A trapped electron with 12 nuclei, in a field

An electron spin 1/2 has H = 200 Sᶻ + Σ A S·I (model values, MHz) with 6 × ¹⁹F (I = 1/2, A = 20) and 6 × ¹⁹F (I = 1/2, A = 15). Bound the lowest energy E at M = Sᶻ + Σ Iᶻ = −9/2, −1/2 and 3/2.

Bounds are rounded outwards (lower ones down, upper ones up), and the pieces' minima and the coefficients in Hψ/ψ are rounded down. Gains and percentages come from the printed bounds.

A star of bonds has no sign problem, so by Perron–Frobenius each group's total spin K is maximal in the lowest state, K = (3, 3). Give each a piece A S·K + βSᶻ − μm, with m = Sᶻ + Kᶻ. These sum to H − μM if Σβ = 200 + μ, and then E ≥ μM + the sum of their minima. Their lower Breit–Rabi levels are −A/4 − μm − ½√(A²(K+½)² + 2Aβm + β²), or AK/2 ± β/2 − μm in the stretched states m = ±(K+½). With μ = 0, β = (114, 86) gives E ≥ −90.581 − 68.175 = −158.756 at every M.

Barta's bound is E ≥ min Hψ/ψ for any ψ > 0, with the off-diagonal elements made negative. View a group as 2K qubits with n up, and take ψ = Π zⁿ. To the diagonal energy, flip-flops add −Σ|A|z(2K − n)/2 with the electron up, and −Σ|A|n/(2z) with it down.

M = −9/2. The basis state Sᶻ = −1/2, Kᶻ = (−1, −3) gives E ≤ −(200 − 20×1 − 15×3)/2 = −67.5. With μ = −12.2 the minima are:
  A = 20, β = 106, at m = −3/2: −5 − 18.3 − ½√(70² − 6360 + 106²) ≥ −72.737
  A = 15, β = 81.8, at m = −5/2: −3.75 − 30.5 − ½√(52.5² − 6135 + 81.8²) ≥ −63.028
So E ≥ −72.737 − 63.028 + 54.9 = −80.865. With z = (1.68, 0.889), Hψ/ψ is at least:
  electron up, Σn = 1: −93.305 + 26.8n₁ + 14.167n₂, least at (0, 1): −79.138
  electron down, Σn = 2: −47.5 − 15.953n₁ − 15.937n₂, least at (2, 0): −79.406
So E ≥ −79.406 by Barta. Diagonalizing 5 states certifies [−78.5316, −78.5315], with ⟨Kᶻ⟩ ≈ (−1.58, −2.51).

M = −1/2. The basis state Sᶻ = −1/2, Kᶻ = (3, −3) gives E ≤ −(200 + 20×3 − 15×3)/2 = −107.5. With μ = −8 the minima are:
  A = 20, β = 96, at m = 1/2: −5 + 4 − ½√(70² + 1920 + 96²) ≥ −64.317
  A = 15, β = 96, at m = −3/2: −3.75 − 12 − ½√(52.5² − 4320 + 96²) ≥ −59.489
So E ≥ −64.317 − 59.489 + 4 = −119.806. With z = (3.3, 1.4), Hψ/ψ is at least:
  electron up, Σn = 5: −213.5 + 43n₁ + 18n₂, least at (0, 5): −123.5
  electron down, Σn = 6: −47.5 − 13.031n₁ − 12.858n₂, least at (6, 0): −125.686
So E ≥ −125.686 by Barta. Diagonalizing 13 states certifies [−116.7187, −116.7186], with ⟨Kᶻ⟩ ≈ (0.92, −0.98).

M = 3/2. The basis state Sᶻ = −1/2, Kᶻ = (3, −1) gives E ≤ −(200 + 20×3 − 15×1)/2 = −122.5. With μ = −7 the minima are:
  A = 20, β = 90, at m = 1/2: −5 + 3.5 − ½√(70² + 1800 + 90²) ≥ −62.328
  A = 15, β = 103, at m = −1/2: −3.75 − 3.5 − ½√(52.5² − 1545 + 103²) ≥ −61.611
So E ≥ −62.328 − 61.611 − 10.5 = −134.439. With z = (4.8, 6.7), Hψ/ψ is at least:
  electron up, Σn = 7: −542 + 58n₁ + 57.75n₂, least at (1, 6): −137.5
  electron down, Σn = 8: −47.5 − 12.084n₁ − 8.62n₂, least at (6, 2): −137.244
So E ≥ −137.5 by Barta. Diagonalizing 11 states certifies [−131.2268, −131.2267], with ⟨Kᶻ⟩ ≈ (1.79, 0.16).

Each bound's distance from the upper end of E's enclosure, relative to that end's gain below the basis state. The last two bounds optimize a log ψ that is quadratic in the n's:
M | gain | pieces | Barta | quadratic, lower | quadratic, upper
−9/2 | 11.0315 | 21% | 7.9% | −78.5316 (<0.01%) | −78.5315 (<0.01%)
−1/2 | 9.2186 | 33% | 97.3% | −116.92 (2.2%) | −116.7164 (0.024%)
3/2 | 8.7267 | 37% | 72% | −131.67 (5.1%) | −131.2222 (0.052%)